Two-sided Dirac bounds for a quark with scalar confinement

In the continuum in three dimensions (ħ = c = 1, unit mass), the radial Dirac equations are G′ + κG/r = (1 + S + E − V)F and F′ − κF/r = (1 + S − E + V)G, with V = −0.3/r and S = 0.05r. The less singular solution is taken at r = 0. Bound the lowest level above −1 for κ = −1, κ = −2 and κ = 1. Errors are relative to E.

Bounds are rounded outwards (lower ones down, upper ones up). Errors come from the printed numbers.

Eliminating F shows that Q = ∫[(G′ + κG/r)²/(1 + S + E − V) + (1 + S − E + V)G²] dr vanishes on an eigenfunction. Its denominator is positive for E > −1, as V ≤ S. Completing the square with any guess y(r) for −F/G gives Q ≥ ∫(1 + y²)(L − E)G² dr, where L = V + ((1 + S)(1 − y²) + y′ − 2κy/r)/(1 + y²). So E ≥ inf L. Since Q falls as E rises, any G with Q < 0 at a trial energy puts a level below it (Talman's minimax). Averages are taken in G². From a simple start, and with coefficients from convex optimization, each step adds the term that does best and can be rounded and proved in interval arithmetic, with near ties going to the shorter formula. A few of the others, picked by rank, are compared with it, using unrounded and uncertified optima. The tables give L at a few radii, the lower bound's error, and the time to round and prove it. Errors are measured from the middle of a validated node count's interval.

Take κ = −1.
1. With y = 0.24, L = V + (0.9424(1 + S) + 0.48/r)/1.0576 ≥ 1.056, tightest at r ≈ 1.9.
2. Adding r/(100 + r²) removes 97% of the error. That gain would be 99.8% as large with e^(−0.1r) and 41% with 1/(1 + r). With y = 0.16 + 3.96r/(100 + r²), y′ + 2y/r = 0.32/r + 3.96(300 + r²)/(100 + r²)² and L ≥ 1.0899, tightest at r ≈ 1.1 and 3.7.
3. Adding 1/(10 + r) removes 53% of the error. That gain would be 85% as large with r/√(1 + r²) and 36% with e^(−0.5r). With y = 0.5 + 1.24r/(100 + r²) − 3.46/(10 + r), y′ + 2y/r = 1/r + 1.24(300 + r²)/(100 + r²)² − 3.46(20 + r)/(r(10 + r)²) and L ≥ 1.09053, tightest at r ≈ 0.62 and 2.9.
4. Adding r e^(−0.2r) removes 99% of the error. That gain would be 99.9% as large with r/√(100 + r²) and 21% with 1/(1 + r). With y = 0.7575 − 0.3133r/(100 + r²) − 6.03885/(10 + r) − 0.0091525r e^(−0.2r), y′ + 2y/r = 1.515/r − 0.3133(300 + r²)/(100 + r²)² − 6.03885(20 + r)/(r(10 + r)²) + 0.0018305(r − 15)e^(−0.2r) and L ≥ 1.0910862, tightest at r ≈ 0.83, 2.6 and 5.6.
A node count gives 1.0910917 < E < 1.0910919.
step | L(0.4) | L(1.2) | L(2.2) | L(3.7) | L(6) | error | time
1 | 1.294 | 1.073 | 1.059 | 1.098 | 1.184 | 3.2% | 10 ms
2 | 1.0998 | 1.0900 | 1.0908 | 1.0899 | 1.1007 | 0.11% | 80 ms
3 | 1.09074 | 1.09074 | 1.09066 | 1.09097 | 1.09997 | 0.051% | 0.2 s
4 | 1.0911433 | 1.0910900 | 1.0910875 | 1.0910912 | 1.0910888 | 0.00051% | 0.5 s
G = r e^(−0.61r) has ⟨V + S⟩ = −3663/61000 ≈ −0.060049 and ⟨0.61²/(2.0954 + S − V)⟩ ≈ 0.155344, whose sum is below 0.0954, so E ≤ 1.0954 (0.39%). G = r e^(−0.702√(r² + 1.44)) has ⟨V + S⟩ ≈ −0.054900 and ⟨(0.702r/√(1.44 + r²))²/(2.093 + S − V)⟩ ≈ 0.147805, whose sum is below 0.093, so E ≤ 1.093 (0.17%). The Schrödinger equation gives about 1.1160, rest mass included, which these bounds exclude even without the node count.

Take κ = −2.
1. With y = 0.23, L = V + (0.9471(1 + S) + 0.92/r)/1.0529 ≥ 1.22, tightest at r ≈ 3.6.
2. Adding r e^(−0.05r) removes 99% of the error. That gain would be 95% as large with r/(20 + r). With y = 0.0834 + 0.04583r e^(−0.05r), y′ + 4y/r = 0.3336/r + 0.0022915(100 − r)e^(−0.05r) and L ≥ 1.25064, tightest at r ≈ 2.4 and 5.3.
3. Adding r e^(−0.5r) removes 43% of the error. That gain would be 87% as large with r/(4 + r²). With y = 0.0755 + 0.0471r e^(−0.05r) + 0.0064r e^(−0.5r), y′ + 4y/r = 0.302/r + 0.002355(100 − r)e^(−0.05r) + 0.0032(10 − r)e^(−0.5r) and L ≥ 1.25078, tightest at r ≈ 2.0 and 4.8.
A node count gives 1.250963 < E < 1.250964.
step | L(1) | L(2.5) | L(3.9) | L(5.5) | L(8) | error | time
1 | 1.518 | 1.241 | 1.222 | 1.251 | 1.331 | 2.5% | 20 ms
2 | 1.25734 | 1.25065 | 1.25081 | 1.25066 | 1.25390 | 0.026% | 0.1 s
3 | 1.25113 | 1.25081 | 1.25083 | 1.25087 | 1.25422 | 0.015% | 0.2 s
G = r² e^(−0.61r) has ⟨V + S⟩ = 13837/122000 ≈ 0.113418 and ⟨0.61²/(2.2592 + S − V)⟩ ≈ 0.145679, whose sum is below 0.2592, so E ≤ 1.2592 (0.66%). G = r² e^(−1.08√(r² + 36)) has ⟨V + S⟩ ≈ 0.1133959 and ⟨(1.08r/√(36 + r²))²/(2.2514 + S − V)⟩ ≈ 0.1380011, whose sum is below 0.2514, so E ≤ 1.2514 (0.035%).

Take κ = 1.
1. With y = −0.2, L = V + (0.96(1 + S) + 0.4/r)/1.04 ≥ 1.04, tightest at r ≈ 1.4.
2. Adding 1/(1 + r) removes 96% of the error. That gain would be 99.5% as large with r/(0.5 + r). With y = 0.45 − 2.5/(1 + r), y′ − 2y/r = −0.9/r + 2.5(2 + 3r)/(r(1 + r)²) and L ≥ 1.2429, tightest at r ≈ 4.6.
3. Adding r/(1 + r²) removes 71% of the error. That gain would be 79% as large with r e^(−r). With y = 0.48 − 3.69/(1 + r) + 0.852r/(1 + r²), y′ − 2y/r = −0.96/r + 3.69(2 + 3r)/(r(1 + r)²) − 0.852(1 + 3r²)/(1 + r²)² and L ≥ 1.2483, tightest at r ≈ 4.6.
A node count gives 1.25045 < E < 1.25046.
step | L(0.9) | L(2.3) | L(3.7) | L(5.4) | L(8) | error | time
1 | 1.06 | 1.07 | 1.12 | 1.19 | 1.30 | 17% | 10 ms
2 | 1.3117 | 1.2459 | 1.2445 | 1.2444 | 1.2700 | 0.60% | 90 ms
3 | 1.2531 | 1.2489 | 1.2492 | 1.2494 | 1.2689 | 0.17% | 0.3 s
G = r² e^(−0.63r) has ⟨V + S⟩ = 13093/126000 ≈ 0.103913 and ⟨(3/r − 0.63)²/(2.2563 + S − V)⟩ ≈ 0.152366, whose sum is below 0.2563, so E ≤ 1.2563 (0.47%). G = r² e^(−0.895√(r² + 16)) has ⟨V + S⟩ ≈ 0.106363 and ⟨(3/r − 0.895r/√(16 + r²))²/(2.2515 + S − V)⟩ ≈ 0.145107, whose sum is below 0.2515, so E ≤ 1.2515 (0.084%).

Without the node counts, the best bounds above put E(−2) − E(−1) between 0.1577 and 0.1604, and E(1) − E(−2) between −0.0031 and 0.0008, which leaves the sign of this spin–orbit splitting open.